7 to 79 fermions held together by a Gaussian well

N identical fermions move in the three-dimensional continuum at zero total momentum, with H = Σpᵢ²/2m + Σv(rᵢⱼ) over all pairs and v(r) = −8 exp(−r²). Units are ħ = m = 1. They have four spin states. Bound the bottom E of the spectrum when these hold 3 + 2 + 1 + 1, 6 + 3 + 2 + 1 or 35 + 33 + 7 + 4 particles.

Bounds are rounded outwards (lower ones down, upper ones up), with each boson energy in the summary rounded up. Gaps come from the printed numbers.

Pairs. At zero total momentum H is the sum over pairs of ap² + v with a = 2/N (Hall–Post), so an even pair is above that operator's lowest even level, and an odd pair above its lowest odd one (0 if there is none). Even pairs outnumber odd ones by at most Σ(column − row) over the Young diagram whose columns are the spin populations.
Stars. H is also half the sum, over each choice of a central particle, of the others moving independently around it in ap² + v with a = 1/(N − 1) (Lévy-Leblond). They must fill its levels by Pauli's rule. Let Fₙ be the sum of the lowest n states; labels such as 1p count the levels within a partial wave. A spin state with n particles then contributes [(N − n)Fₙ + nFₙ₋₁]/2.
Upper bounds come from determinants of oscillator orbitals, the lowest being exp(−r²/2s), filled in the order x, y, z, xx, xy, xz, yy, …. With Q quanta, their internal kinetic energy is (Q + (3/2)(N − 1))/2s, and their potential energy is a sum of Talmi integrals Iₖ, the means of v in the densities r²ᵏ exp(−r²/2s). As v is concave in r², any tangent α + λr² lies above it, and that solvable problem bounds E from the same side (envelope theory).

N = 3 + 2 + 1 + 1. At a = 2/7 the even and odd levels are at least −4.025 and −1.813. The diagram gives 3, so at least 9 of the 21 pairs are odd, and E ≥ 12 × (−4.025) + 9 × (−1.813) ≥ −64.62. At a = 1/6 the lowest states are at or above −4.859 (1s) and −3.006 (1p ×3), so E ≥ 2 F₃ + 4 F₂ + 7 F₁ = 2 × (−10.871) + 4 × (−7.865) + 7 × (−4.859) ≥ −87.22. The determinant has Q = 3 and ⟨H⟩ = 6/s + (23/2)I₀ + (17/2)I₁ + I₂. At s = 0.138, I₀, I₁, … ≈ −5.550, −4.350, −3.409, so ⟨H⟩ ≈ 43.48 − 104.21 and E ≤ −60.73. The tangent at r = 0.692 has α ≈ −7.329 and λ ≈ 4.956, so E ≤ 21α + 12√(14λ) ≤ −53.95.

N = 6 + 3 + 2 + 1. At a = 1/6 the even and odd levels are at least −4.859 and −3.006. The diagram gives −9, so on average at least 37.5 of the 66 pairs are odd, and E ≥ 28.5 × (−4.859) + 37.5 × (−3.006) ≥ −251.3. At a = 1/11 the lowest states are at or above −5.617 (1s), −4.153 (1p ×3), −2.942 (2s) and −2.799 (1d ×5), so E ≥ 3 F₆ + 3 F₅ + 4.5 F₃ + 6.5 F₂ + 6.5 F₁ = 3 × (−23.817) + 3 × (−21.018) + 4.5 × (−13.923) + 6.5 × (−9.770) + 6.5 × (−5.617) ≥ −297.2. The determinant has Q = 10 and ⟨H⟩ = 13.25/s + (381/16)I₀ + (529/16)I₁ + (7/16)I₂ + (139/16)I₃. At s = 0.101, I₀, I₁, … ≈ −6.071, −5.050, −4.202, −3.496, so ⟨H⟩ ≈ 131.2 − 343.7 and E ≤ −212.5. The tangent at r = 0.657 has α ≈ −7.438 and λ ≈ 5.195, so E ≤ 66α + 26.5√(24λ) ≤ −195.0.

N = 35 + 33 + 7 + 4. At a = 2/79 the even and odd levels are at least −6.698 and −5.864. The diagram gives −1091, so at least 2086 of the 3081 pairs are odd, and E ≥ 995 × (−6.698) + 2086 × (−5.864) ≥ −18897. At a = 1/78 the lowest states are at or above −7.064 (1s), −6.456 (1p ×3), −5.882 (2s), −5.862 (1d ×5), −5.315 (2p ×3), −5.282 (1f ×7), −4.782 (3s), −4.762 (2d ×5) and −4.716 (1g ×9), so E ≥ 22 F₃₅ + 17.5 F₃₄ + 23 F₃₃ + 16.5 F₃₂ + 36 F₇ + 3.5 F₆ + 37.5 F₄ + 2 F₃ = 22 × (−185.579) + 17.5 × (−180.863) + 23 × (−176.147) + 16.5 × (−171.431) + 36 × (−44.038) + 3.5 × (−38.176) + 37.5 × (−26.432) + 2 × (−19.976) ≥ −16878. The determinant has Q = 214 and ⟨H⟩ = 165.5/s + ⟨V⟩. At s = 0.0347, ⟨H⟩ ≈ 4769.5 − 18749.7 and E ≤ −13980. The tangent at r = 0.523 has α ≈ −7.7501 and λ ≈ 6.0855, so E ≤ 3081α + 331√(158λ) ≤ −13614.

Summary. The first bound puts every pair in the even level. The gap is between the best lower bound and the upper one, relative to the size of the lower bound.
N | no Pauli rule | parity | stars | upper bound | gap
3 + 2 + 1 + 1 | −84.53 | −64.62 | −87.22 | −60.73 | 6.0% (parity)
6 + 3 + 2 + 1 | −320.7 | −251.3 | −297.2 | −212.5 | 15% (parity)
35 + 33 + 7 + 4 | −20637 | −18897 | −16878 | −13980 | 17% (stars)
Subtracting the energy of a Gaussian state of as many bosons proves that antisymmetry costs at least −64.62 + 84.21 = 19.59 for N = 7, −251.3 + 320.2 = 68.9 for N = 12 and −16878 + 20635 = 3757 for N = 79.